# A lower bound for every wave function made of electron pairs in fixed orbitals: one C–H σ bond and one C–N π bond of the anion [CH2-]N=S

The anion CH₂NS⁻ (SMILES [CH2-]N=S). Bond lengths in Å: C–N 1.27; C–H5 1.09. We keep 4 electrons in 4 localized RHF/6-31G orbitals, and freeze the other 28. Filled in the mean field: 1 = σ(C–H5), 2 = π(C–N). Empty: 3 = π*(C–N), 4 = σ*(C–H5).

H = Σ h_pq E_pq + ½ Σ (pq|rs) (E_pq E_rs − δ_qr E_ps), where E_pq = a†_p↑ a_q↑ + a†_p↓ a_q↓. It is defined by these rounded integrals, in units of 5 millihartree, with h_pq = h_qp and (pq|rs) = (qp|rs) = (rs|pq). Any others are zero.
h11 = −386, h22 = −294, h33 = −225, h44 = −210, h14 = −29, h23 = −31
(11|11) = 137, (11|22) = 76, (11|33) = 75, (11|44) = 127, (22|22) = 97, (22|33) = 98, (22|44) = 78, (33|33) = 104, (33|44) = 77, (44|44) = 128
(12|12) = 4, (13|13) = 4, (14|14) = 31, (23|23) = 30, (24|24) = 3, (34|34) = 3
(11|23) = 20, (22|14) = 16, (22|23) = −4, (33|14) = 16, (33|23) = −10, (44|23) = 19
(12|13) = 4, (12|24) = 3, (12|34) = 3, (13|24) = 3, (13|34) = 3, (14|23) = 7, (24|34) = 3

Proved bounds are rounded outwards, the gaps between them come from the printed numbers, and a number after “at most” is rounded up. Means, estimates and other approximate numbers below are rounded one at a time, so a list of them can miss its exact total in the last digit, and one that shows as zero may just be small.

Let E be the lowest energy of 4 electrons among states in which each of these orbitals is either empty or doubly occupied (seniority zero). They include perfect pairing, the antisymmetrized geminal power and pair coupled cluster in these orbitals, so a lower bound on E limits the expectation value of H in any of those wave functions.

## Pairs as hard-core bosons

Let b_p = a_p↓ a_p↑ and N_p = b_p†b_p, which is 0 or 1. The b of different orbitals commute, and b_p b_p† = 1 − N_p. On these states
H = Σ_p (2 h_pp + (pp|pp)) N_p + Σ_{p<q} (4 (pp|qq) − 2 K_pq) N_p N_q + Σ_{p<q} K_pq (b_p†b_q + b_q†b_p),
with K_pq = (pq|pq). Count departures from the mean-field state Φ by x_i = 1 − N_i for its filled orbitals and x_a = N_a for its empty ones. Then the first two sums are
D = −830 + 339 x1 + 195 x2 + 278 x3 + 460 x4 + 296 x1x2 − 292 x1x3 − 446 x1x4 − 332 x2x3 − 306 x2x4 + 302 x3x4

## A trial state

Moving a pair from i to a raises D by some Δ. If that were the only excitation, it would have the amplitude −t, with t = K/(Δ/2 + √(Δ²/4 + K²)), and would lower the energy by K t. These are the main ones.

| i → a | K | Δ | t | K t |
| --- | --- | --- | --- | --- |
| 1 → 3 | 4 | 325 | 0.012 | 0.05 |
| 1 → 4 | 31 | 353 | 0.087 | 2.70 |
| 2 → 3 | 30 | 141 | 0.204 | 6.12 |
| 2 → 4 | 3 | 349 | 0.009 | 0.03 |

Tuning the amplitudes numerically for the lowest energy gives
ψ = exp(−0.01 b3†b1 − 0.09 b4†b1 − 0.2 b3†b2 − 0.01 b4†b2) Φ.
Summing exactly over its 6 configurations gives ⟨x⟩ ≈ (0.008, 0.039, 0.039, 0.008). D has the mean −821.676 and the hops −17.169, both rounded up, so E ≤ −838.84.

## A nearly linear bound on D

The squares will need a positive multiple of each x, so first get rid of most of D's products. They are large, but they are nearly those of the square of the total charge. With y_i = −x_i and y_a = x_a, the sum Σ y is zero, so we may subtract (Σ λ_p y_p)(Σ y). That takes λ_p + λ_q from the coefficient of each y_p y_q, and λ_p from that of x_p, as x² = x. If every y_p y_q had the same coefficient, taking each λ to be half of it would remove them all. In general we tune the λ numerically for the best final bound, together with the bounds on the products that remain. That tuning allows the square of any combination of the b, or of the b†, and not only the simpler squares in the next section. Tuning the λ, with general squares and nothing rounded, reaches a lower bound of about −838.87 (computed, not proved). With
λ = (173, 123, 119, 183),
D = −830 + 166 x1 + 72 x2 + 159 x3 + 277 x4 − 90 x1x4 − 90 x2x3
Drop the positive products. Bound each negative one by its own x, using x_p (1 − x_q) ≥ 0:
−90 x1x4 ≥ −18 x1 − 72 x4, −90 x2x3 ≥ −72 x2 − 18 x3
That leaves
D ≥ −830 + 148 x1 + 141 x3 + 205 x4

## Squares that vanish to first order

To first order in its amplitudes, a state like ψ is annihilated by B_i = b_i† + Σ_a t_ia b_a† and by B_a = b_a + Σ_i t_ia b_i. Subtract Σ z_p B_p†B_p from H. That removes the hop between i and a exactly if t_ia = K_ia/(z_i + z_a). The squares of the B also contain z_p x_p + r_p (1 − x_p), where r_p = Σ_q z_q t_pq², which we round up, and the r are what lowers the bound. A hop c between two filled or two empty orbitals becomes a square when |c| (x_p + x_q) is added, so that is taken from the x too. The z should be as large as all this allows. Subtracting μ Σ y trades the filled orbitals' coefficients against the empty ones'. The numerically tuned value μ = 71 leaves room for
z = (216.4, 70.5, 70.6, 133.1)
B1 = b1† + (4/287) b3† + (31/349.5) b4†
B2 = b2† + (30/141.1) b3† + (3/203.6) b4†
B3 = b3 + (4/287) b1 + (30/141.1) b2
B4 = b4 + (31/349.5) b1 + (3/203.6) b2

The squares' cross terms also change the hops between two filled or two empty orbitals, to c = K_pq − Σ_s z_s t_ps t_qs. The table below adds up their unrounded sizes for each orbital, and rounds up. The c are about
3.62 for 1–2, 2.51 for 3–4

| orbital | coefficient of x, with μ | z | r | sizes of its leftover hops | what is left |
| --- | --- | --- | --- | --- | --- |
| 1 | 219 | 216.4 | 1.061 | 3.62 | 0.041 |
| 2 | 71 | 70.5 | 3.221 | 3.62 | 0.101 |
| 3 | 70 | 70.6 | 3.23 | 2.52 | 0.11 |
| 4 | 134 | 133.1 | 1.718 | 2.52 | 0.098 |

No leftover is negative. Hence E ≥ −830 − 1.061 − 3.221 − 3.23 − 1.718 = −839.23.

The lower bound is at most 0.39 below the upper bound. Evaluating each nonnegative part in ψ shows where that slack lies.

| part | slack |
| --- | --- |
| the squares for the filled orbitals | 0.02 |
| the squares for the empty orbitals | 0.02 |
| the squares for the leftover hops | 0.32 |
| the products that were dropped or bounded | 0.02 |
| the leftover terms in x, and rounding | 0.01 |

## Putting the other hops to work

A hop K between two filled or two empty orbitals was paid for by the plain square of b_p + b_q or its adjoint, which doesn't vanish on ψ. Use the square of B_p + B_q instead. It pays for part of the main hops as well, and should win back up to about K Σ_s (t_ps + t_qs)².

| hop | K | estimated gain |
| --- | --- | --- |
| 1–2 | 4 | 0.25 |
| 3–4 | 3 | 0.19 |

Do this for 1–2 and 3–4. So subtract Σ Z_pq B_p†B_q, where the matrix Z has z on its diagonal and these K off it, and is positive definite. The amplitudes must now solve Σ_j Z_ij t_ja + Σ_b t_ib Z_ba = K_ia, and r_p = Σ t_pq Z_qs t_sp. With μ = 71, take
z = (219.7, 73.7, 72.6, 135.2)
B1 = b1† + 0.01 b3† + 0.0872 b4†
B2 = b2† + 0.2046 b3† + 0.0098 b4†
B3 = b3 + 0.01 b1 + 0.2046 b2
B4 = b4 + 0.0872 b1 + 0.0098 b2

The squares' cross terms also change the hops between two filled or two empty orbitals, to c = K_pq − Z_pq − Σ t_ps Z_su t_uq. The table below adds up their unrounded sizes for each orbital, and rounds up. The c are about
−0.32 for 1–2, −0.41 for 3–4

| orbital | coefficient of x, with μ | z | r | sizes of its leftover hops | what is left |
| --- | --- | --- | --- | --- | --- |
| 1 | 219 | 219.7 | 1.041 | 0.32 | 0.021 |
| 2 | 71 | 73.7 | 3.065 | 0.32 | 0.045 |
| 3 | 70 | 72.6 | 3.124 | 0.42 | 0.104 |
| 4 | 134 | 135.2 | 1.685 | 0.42 | 0.065 |

No leftover is negative. Rounding the amplitudes leaves hops between filled and empty orbitals whose sizes add up to at most 0.032. Hence E ≥ −830 − 1.041 − 3.065 − 3.124 − 1.685 − 0.032 = −838.947.

The lower bound is at most 0.11 below the upper bound. Evaluating each nonnegative part in ψ shows where that slack lies.

| part | slack |
| --- | --- |
| the squares for the filled orbitals | 0.00 |
| the squares for the empty orbitals | 0.00 |
| the squares for the leftover hops | 0.03 |
| the products that were dropped or bounded | 0.02 |
| the leftover terms in x, and rounding | 0.05 |
| rounding of the total and of the rows above | 0.01 |

## Testing a natural-orbital functional

Piris's functional PNOF7 prescribes the means of x_p x_q and b_p†b_q directly, without a wave function. Pair the orbitals as 1–4 and 2–3, and let φ_p = √(⟨x_p⟩(1 − ⟨x_p⟩)). The two orbitals of a pair are excited together, with ⟨b_i†b_a⟩ = −φ_i. Orbitals of different pairs are excited independently, and yet have ⟨b_p†b_q⟩ = −φ_p φ_q. With ⟨x⟩ = 0.009 and 0.043 for the pairs, which is near its minimum, and 0 for any other orbital, its energy is about −839.32. That is below the bound, so no paired state has these means, and some part of the proof must be negative for them.

| part | value for PNOF7 |
| --- | --- |
| the squares for the filled orbitals | −0.28 |
| the squares for the empty orbitals | −0.21 |
| the squares for the leftover hops | 0.07 |
| the products that were dropped or bounded | 0.00 |
| the leftover terms in x, and rounding | 0.05 |

## Is the true ground state paired?

Now allow any state, and let E′ be the lowest energy of all. Diagonalizing numerically gives E′ ≈ −839.353. That is below the lower bound on E, which suggests that the answer is no, but isn't a proof.

H is small enough to diagonalize numerically, so we use the ground state and its energy to choose a short trial state, allowing up to six configurations and 20 determinants in all. For an upper bound, mix these configurations, where |2200⟩ means a†_1↑ a†_1↓ a†_2↑ a†_2↓ acting on the vacuum, and so on:
φ1 = |2200⟩
φ2 = |2020⟩
φ3 = |0202⟩
φ4 = |↑↓↑↓⟩ − |↑↓↓↑⟩ − |↓↑↑↓⟩ + |↓↑↓↑⟩
φ5 = |0022⟩
The determinant |2200⟩ has the energy −2·386 − 2·294 + 137 + 97 + 4·76 − 2·4 = −830. By the Slater–Condon rules, the lower triangle of ⟨φi|H + 830|φj⟩ is
φ1: 0
φ2: 30, 141
φ3: 31, 0, 353
φ4: −20, −2, −2, 876
φ5: 0, 31, 30, −20, 494
Take ψ′ = 50 φ1 − 10 φ2 − 4 φ3 + φ4 + φ5. Then ⟨ψ′|H + 830|ψ′⟩ = −24126 and ⟨ψ′|ψ′⟩ = 2621, so E′ ≤ −830 − 24126/2621 ≤ −839.20.

That is below the bound on E, so every paired wave function in these orbitals misses the true energy by at least 0.25.

## Result

So, rounding outwards, −838.95 ≤ E ≤ −838.84 is proved for this Hamiltonian. The window is 0.11 wide (about 0.55 millihartree), against the 8.84 by which the upper bound lies below the mean-field determinant. Diagonalizing in floating point gives E ≈ −838.86, which isn't part of the proof.

# The same method for 6 electrons in 6 orbitals of disilene with its Si1–Si2 bond stretched to 2.95 Å

Disilene (H₄Si₂, SMILES [SiH2]=[SiH2], with its heavy atoms numbered from the left), with its Si1–Si2 bond stretched from 2.20 to 2.95 Å. Bond lengths in Å: Si1–H4 1.47. We keep 6 electrons in 6 delocalized RHF/def2-SVP orbitals, named by their main parts, and freeze the other 26. Filled in the mean field: 1 = σ(Si1–H4) + σ(Si1–Si2), 2 = σ(Si1–H4) − σ(Si1–Si2), 3 = sp(Si1) − sp(Si2). Empty: 4 = π*(Si1–Si2), 5 = σ*(Si1–Si2), 6 = σ*(Si1–H4). Only h_pp and the Coulomb and exchange integrals are kept, as no others matter below.

H = Σ h_pq E_pq + ½ Σ (pq|rs) (E_pq E_rs − δ_qr E_ps), where E_pq = a†_p↑ a_q↑ + a†_p↓ a_q↓. It is defined by these rounded integrals, in units of 5 millihartree, with h_pq = h_qp and (pq|rs) = (qp|rs) = (rs|pq). Any others are zero.
h11 = −418, h22 = −360, h33 = −321, h44 = −290, h55 = −295, h66 = −280
(11|11) = 95, (11|22) = 57, (11|33) = 54, (11|44) = 50, (11|55) = 54, (11|66) = 88, (22|22) = 68, (22|33) = 57, (22|44) = 54, (22|55) = 60, (22|66) = 54, (33|33) = 60, (33|44) = 54, (33|55) = 53, (33|66) = 53, (44|44) = 55, (44|55) = 55, (44|66) = 48, (55|55) = 62, (55|66) = 52, (66|66) = 90
(12|12) = 14, (13|13) = 8, (14|14) = 4, (15|15) = 6, (16|16) = 16, (23|23) = 13, (24|24) = 5, (25|25) = 9, (26|26) = 7, (34|34) = 13, (35|35) = 4, (36|36) = 6, (45|45) = 12, (46|46) = 3, (56|56) = 4

Let E be the lowest energy of 6 electrons among states in which each of these orbitals is either empty or doubly occupied (seniority zero).

## Pairs as hard-core bosons

On these states
H = Σ_p (2 h_pp + (pp|pp)) N_p + Σ_{p<q} (4 (pp|qq) − 2 K_pq) N_p N_q + Σ_{p<q} K_pq (b_p†b_q + b_q†b_p),
with K_pq = (pq|pq). Count departures from the mean-field state Φ by x_i = 1 − N_i for its filled orbitals and x_a = N_a for its empty ones. Then the first two sums are
D = −1373 + 341 x1 + 250 x2 + 180 x3 + 63 x4 + 102 x5 + 252 x6 + 200 x1x2 + 200 x1x3 − 192 x1x4 − 204 x1x5 − 320 x1x6 + 202 x2x3 − 206 x2x4 − 222 x2x5 − 202 x2x6 − 190 x3x4 − 204 x3x5 − 200 x3x6 + 196 x4x5 + 186 x4x6 + 200 x5x6

## A trial state

| i → a | K | Δ | t | K t |
| --- | --- | --- | --- | --- |
| 1 → 4 | 4 | 212 | 0.019 | 0.08 |
| 1 → 5 | 6 | 239 | 0.025 | 0.15 |
| 1 → 6 | 16 | 273 | 0.058 | 0.93 |
| 2 → 4 | 5 | 107 | 0.0466 | 0.23 |
| 2 → 5 | 9 | 130 | 0.069 | 0.62 |
| 2 → 6 | 7 | 300 | 0.023 | 0.16 |
| 3 → 4 | 13 | 53 | 0.232 | 3.02 |
| 3 → 5 | 4 | 78 | 0.051 | 0.20 |
| 3 → 6 | 6 | 232 | 0.026 | 0.16 |

Tuning the amplitudes numerically for the lowest energy gives
ψ = exp(−0.01 b4†b1 − 0.02 b5†b1 − 0.06 b6†b1 − 0.01 b4†b2 − 0.07 b5†b2 − 0.02 b6†b2 − 0.23 b4†b3 − 0.02 b6†b3) Φ.
Summing exactly over its 19 configurations gives ⟨x⟩ ≈ (0.004, 0.005, 0.051, 0.050, 0.005, 0.004). D has the mean −1368.396 and the hops −9.499, both rounded up, so E ≤ −1377.89.

## A nearly linear bound on D

With y_i = −x_i and y_a = x_a, the sum Σ y is zero, so we may subtract (Σ λ_p y_p)(Σ y). Tuning the λ, with general squares and nothing rounded, reaches a lower bound of about −1378.13 (computed, not proved). With
λ = (100, 105, 100, 92, 104, 97),
D = −1373 + 241 x1 + 145 x2 + 80 x3 − 29 x4 − 2 x5 + 155 x6 − 5 x1x2 − 123 x1x6 − 3 x2x3 − 9 x2x4 − 13 x2x5 + 2 x3x4 − 3 x3x6 − 3 x4x6 − x5x6
Keep each positive product k_ia x_i x_a whose filled and empty orbitals are joined by a hop, and drop the other positive products. Bound each negative one by its own x, using x_p (1 − x_q) ≥ 0:
−5 x1x2 ≥ −5 x1, −123 x1x6 ≥ −87 x1 − 36 x6, −3 x2x3 ≥ −3 x2, −9 x2x4 ≥ −9 x2, −13 x2x5 ≥ −13 x2, −3 x3x6 ≥ −3 x6, −3 x4x6 ≥ −3 x6, −x5x6 ≥ −x6
That leaves
D ≥ −1373 + 149 x1 + 120 x2 + 80 x3 − 29 x4 − 2 x5 + 112 x6 + 2 x3x4

## Squares that vanish to first order

Subtract Σ z_p B_p†B_p from H. Subtract the square of b_i†b_a + t_ia too, with the weight k_ia, which uses up a kept product and costs k_ia t_ia². That removes the hop between i and a exactly if t_ia = K_ia/(z_i + z_a + k_ia). The numerically tuned value μ = −52 leaves room for
z = (77.2, 43.4, 12.2, 12.9, 36.3, 158.4)
B1 = b1† + (4/90.1) b4† + (6/113.5) b5† + (16/235.6) b6†
B2 = b2† + (5/56.3) b4† + (9/79.7) b5† + (7/201.8) b6†
B3 = b3† + (13/27.1) b4† + (4/48.5) b5† + (6/170.6) b6†
B4 = b4 + (4/90.1) b1 + (5/56.3) b2 + (13/27.1) b3
B5 = b5 + (6/113.5) b1 + (9/79.7) b2 + (4/48.5) b3
B6 = b6 + (16/235.6) b1 + (7/201.8) b2 + (6/170.6) b3

The squares' cross terms also change the hops between two filled or two empty orbitals, to c = K_pq − Σ_s z_s t_ps t_qs. The table below adds up their unrounded sizes for each orbital, and rounds up. The c are about
13.36 for 1–2, 7.19 for 1–3, 11.92 for 2–3, 10.90 for 4–5, 2.43 for 4–6, 3.52 for 5–6

| orbital | coefficient of x, with μ | z | r | sizes of its leftover hops | what is left |
| --- | --- | --- | --- | --- | --- |
| 1 | 97 | 77.2 | 0.858 | 20.55 | 0.108 |
| 2 | 68 | 43.4 | 0.756 | 25.28 | 0.076 |
| 3 | 28 | 12.2 | 3.412 | 19.11 | 0.102 |
| 4 | 23 | 12.9 | 3.302 | 13.33 | 0.072 |
| 5 | 50 | 36.3 | 0.853 | 14.42 | 0.133 |
| 6 | 164 | 158.4 | 0.424 | 5.95 | 0.074 |

No leftover is negative. The terms k t² add up to at most 0.461. Hence E ≥ −1373 − 0.858 − 0.756 − 3.412 − 3.302 − 0.853 − 0.424 − 0.461 = −1383.066.

The lower bound is at most 5.18 below the upper bound.

| part | slack |
| --- | --- |
| the squares for the filled orbitals | 1.34 |
| the squares for the empty orbitals | 1.29 |
| the squares for the leftover hops | 2.20 |
| the squares of the b_i†b_a + t | 0.14 |
| the products that were dropped or bounded | 0.19 |
| the leftover terms in x, and rounding | 0.02 |

## Putting the other hops to work

A hop K between two filled or two empty orbitals was paid for by the plain square of b_p + b_q or its adjoint, which doesn't vanish on ψ. Use the square of B_p + B_q instead.

| hop | K | estimated gain |
| --- | --- | --- |
| 1–2 | 14 | 0.78 |
| 1–3 | 8 | 2.43 |
| 2–3 | 13 | 4.76 |
| 4–5 | 12 | 4.39 |
| 4–6 | 3 | 0.88 |
| 5–6 | 4 | 0.20 |

Do this for 1–2, 1–3, 2–3, 4–5 and 4–6, and skip any hop whose estimate is under 5% of the largest. So subtract Σ Z_pq B_p†B_q, where the matrix Z has z on its diagonal and these K off it, and is positive definite. The amplitudes must now solve Σ_j Z_ij t_ja + Σ_b t_ib Z_ba + k_ia t_ia = K_ia, and r_p = Σ t_pq Z_qs t_sp. With μ = −54, take
z = (94.7, 65.5, 26.6, 25.7, 48.5, 162.4)
B1 = b1† + 0.0117 b4† + 0.0337 b5† + 0.06 b6†
B2 = b2† + 0.0091 b4† + 0.0739 b5† + 0.0256 b6†
B3 = b3† + 0.2343 b4† − 0.0006 b5† + 0.0237 b6†
B4 = b4 + 0.0117 b1 + 0.0091 b2 + 0.2343 b3
B5 = b5 + 0.0337 b1 + 0.0739 b2 − 0.0006 b3
B6 = b6 + 0.06 b1 + 0.0256 b2 + 0.0237 b3

The squares' cross terms also change the hops between two filled or two empty orbitals, to c = K_pq − Z_pq − Σ t_ps Z_su t_uq. The table below adds up their unrounded sizes for each orbital, and rounds up. The c are about
−0.39 for 1–2, −0.44 for 1–3, −0.38 for 2–3, −0.38 for 4–5, −0.44 for 4–6, 3.58 for 5–6

| orbital | coefficient of x, with μ | z | r | sizes of its leftover hops | what is left |
| --- | --- | --- | --- | --- | --- |
| 1 | 95 | 94.7 | 0.657 | 0.83 | 0.127 |
| 2 | 66 | 65.5 | 0.391 | 0.77 | 0.121 |
| 3 | 26 | 26.6 | 1.533 | 0.82 | 0.113 |
| 4 | 25 | 25.7 | 1.581 | 0.82 | 0.061 |
| 5 | 52 | 48.5 | 0.534 | 3.97 | 0.064 |
| 6 | 166 | 162.4 | 0.481 | 4.02 | 0.061 |

No leftover is negative. Rounding the amplitudes leaves hops between filled and empty orbitals whose sizes add up to at most 0.044. The terms k t² add up to at most 0.11. Hence E ≥ −1373 − 0.657 − 0.391 − 1.533 − 1.581 − 0.534 − 0.481 − 0.044 − 0.11 = −1378.331.

The lower bound is at most 0.45 below the upper bound.

| part | slack |
| --- | --- |
| the squares for the filled orbitals | 0.03 |
| the squares for the empty orbitals | 0.02 |
| the squares for the leftover hops | 0.13 |
| the squares of the b_i†b_a + t | 0.01 |
| the products that were dropped or bounded | 0.19 |
| the leftover terms in x, and rounding | 0.06 |
| rounding of the total and of the rows above | 0.01 |

## Testing a natural-orbital functional

Piris's functional PNOF7 prescribes the means of x_p x_q and b_p†b_q directly, without a wave function. Pair the orbitals as 1–6, 2–5 and 3–4, and let φ_p = √(⟨x_p⟩(1 − ⟨x_p⟩)). With ⟨x⟩ = 0.01, 0.028 and 0.107 for the pairs, which is near its minimum, and 0 for any other orbital, its energy is about −1380.97. That is below the bound, so no paired state has these means, and some part of the proof must be negative for them.

| part | value for PNOF7 |
| --- | --- |
| the squares for the filled orbitals | −2.32 |
| the squares for the empty orbitals | −1.22 |
| the squares for the leftover hops | 0.38 |
| the squares of the b_i†b_a + t | 0.03 |
| the products that were dropped or bounded | 0.41 |
| the leftover terms in x, and rounding | 0.07 |
| rounding of the total and of the rows above | 0.01 |

## Result

So, rounding outwards, −1378.34 ≤ E ≤ −1377.89 is proved for this Hamiltonian. The window is 0.45 wide (about 2.3 millihartree), against the 4.89 by which the upper bound lies below the mean-field determinant. Diagonalizing in floating point gives E ≈ −1377.90, which isn't part of the proof.